Do 6fσ and 6gσ cross in NaH¹¹⁺?

An electron in ℝ³ has H = −½Δ − 11/r_A − 1/r_B in atomic units, with A and B fixed R apart. In ξ = (r_A+r_B)/R and η = (r_B−r_A)/R, the level 6fσ has axial angular momentum m = 0, 2 nodes in ξ and 3 nodes in η, and 6gσ has m = 0, one node in ξ and 4 nodes in η (the names are those of the united atom). Are their energies E(R) ever equal?

Bounds are rounded outwards (lower ones down, upper ones up). The column "apart by at least" and the percentage come from the printed bounds.

6fσ starts from charge 12's 6f as −2 − 0.04656R². 3sσ, 4pσ, 5dσ and 6fσ never cross, so at large R they end at −121/18 (n = 3 on A), −121/32 (n = 4 on A), −121/50 (n = 5 on A) and −121/72 (n = 6 on A), 6fσ with parabolic numbers n₁ = 2, n₂ = 3. There it is about −121/72 − 1/R − 9/(11R²).
6gσ starts from charge 12's 6g as −2 − (4/189)R². 2sσ, 3pσ, 4dσ, 5fσ and 6gσ never cross, so at large R they end at −121/8 (n = 2 on A), −121/18 (n = 3 on A), −121/32 (n = 4 on A), −121/50 (n = 5 on A) and −121/72 (n = 6 on A), 6gσ with parabolic numbers n₁ = 1, n₂ = 4. There it is about −121/72 − 1/R − 27/(11R²).
These series put 6fσ lower at small R and 6gσ lower at large R.

With E = −2p²/R², 2r_Ar_B(H−E) is the sum of X = −∂(ξ²−1)∂ + p²(ξ²−1) − 12Rξ on ξ > 1 and Y = −∂(1−η²)∂ + p²(1−η²) − 10Rη on |η| < 1. 6fσ pairs X's third eigenvalue α with Y's fourth β, and 6gσ the second with the fifth. As α + β grows with p and vanishes at the level, a level is above a trial energy exactly when its α + β > 0 there. On Laguerre and Legendre series, X and Y are diagonal plus a sum of squares. Dropping the squares beyond a cut gives exact floors under α and β, and zeroing the coefficients beyond it gives ceilings.
At R = 1.5 and p = 1.53, 6fσ has α ≤ −16.05 and β ≤ 15.81, so α + β ≤ −0.24; 6gσ has α ≥ −22.5 and β ≥ 22.6, so α + β ≥ 0.1. So 6fσ < −2(1.53/1.5)² < 6gσ.
At R = 2 and p = 2.05, 6fσ has α ≥ −18.0 and β ≥ 18.3, so α + β ≥ 0.3; 6gσ has α ≤ −25.1 and β ≤ 24.8, so α + β ≤ −0.3. So 6gσ < −2(2.05/2)² < 6fσ.
Hence they cross between 1.5 and 2. At 2, cuts at N Laguerre and L Legendre terms give:
N | L | 6gσ | 6fσ | apart by at least | time
4 | 6 | [−2.56, −1.92] | [−2.22, −1.90] | overlap | 6 ms
5 | 8 | [−2.175, −2.133] | [−2.081, −2.068] | 0.052 | 6 ms
5 | 10 | [−2.1395, −2.1386] | [−2.0726, −2.0692] | 0.066 | 6 ms
6 | 10 | [−2.1392, −2.1389] | [−2.0716, −2.0715] | 0.0673 | 6 ms

Bisecting [1.5, 2], with cuts that enclose each level to 1/30 of their difference before rounding:
R | 6fσ | 6gσ | lower | N, L (each the larger of the two levels')
1.8 | [−2.092, −2.091] | [−2.108, −2.107] | 6gσ | 6, 10
1.6 | [−2.106, −2.105] | [−2.079, −2.078] | 6fσ | 6, 9
1.7 | [−2.1000, −2.0997] | [−2.0922, −2.0921] | 6fσ | 6, 10
1.75 | [−2.0960, −2.0958] | [−2.0997, −2.0996] | 6gσ | 6, 10
1.72 | [−2.0983, −2.0982] | [−2.0952, −2.0950] | 6fσ | 6, 10
1.74 | [−2.0968, −2.0967] | [−2.0981, −2.0980] | 6gσ | 6, 11
1.73 | [−2.09751, −2.09749] | [−2.09659, −2.09658] | 6fσ | 6, 11
1.735 | [−2.09711, −2.09710] | [−2.09734, −2.09733] | 6gσ | 6, 11
A crossing lies in [1.73, 1.735], a range of 0.29%. The product RE falls as R grows, by the virial theorem, so the energy there is between 1.735×(−2.0972)/1.73 ≥ −2.104 and 1.73×(−2.0975)/1.735 ≤ −2.091, using long cuts for 6fσ's floor at 1.735 and its ceiling at 1.73.

There, uncertified, 6fσ has kinetic energy 1.96, ⟨ξ⟩ = 2.19 and ⟨η⟩ = −0.33 in its eigenfunctions of X and Y, and 6gσ has 2.36, 2.31 and −0.26, so the slopes differ by 0.40/1.73 ≈ 0.23. Both have m = 0, yet the non-crossing rule fails, because α is a further conserved quantity: about −17.0 for 6fσ and −23.6 for 6gσ.

Since RE falls, on a stretch [x, y] the difference 6fσ − 6gσ is at least (y × 6fσ's floor at y − x × 6gσ's ceiling at x)/y:
on [3.7, 4], (3.7×2.1 − 4×1.92)/4 ≥ 0.0225;
on [3.4, 3.7], (3.4×2.14 − 3.7×1.94)/3.7 ≥ 0.0264;
on [3.11, 3.4], (3.11×2.17 − 3.4×1.96)/3.4 ≥ 0.0249;
on [2.85, 3.11], (2.85×2.18 − 3.11×1.97)/3.11 ≥ 0.0277;
on [2.63, 2.85], (2.63×2.19 − 2.85×1.99)/2.85 ≥ 0.0309;
on [2.46, 2.63], (2.46×2.18 − 2.63×2.01)/2.63 ≥ 0.0290;
on [2.32, 2.46], (2.32×2.18 − 2.46×2.03)/2.46 ≥ 0.0259;
on [2, 2.002], (2×2.138 − 2.002×2.072)/2.002 ≥ 0.0638.
With 4 more such stretches, not shown, that excludes a crossing from 2 to 4.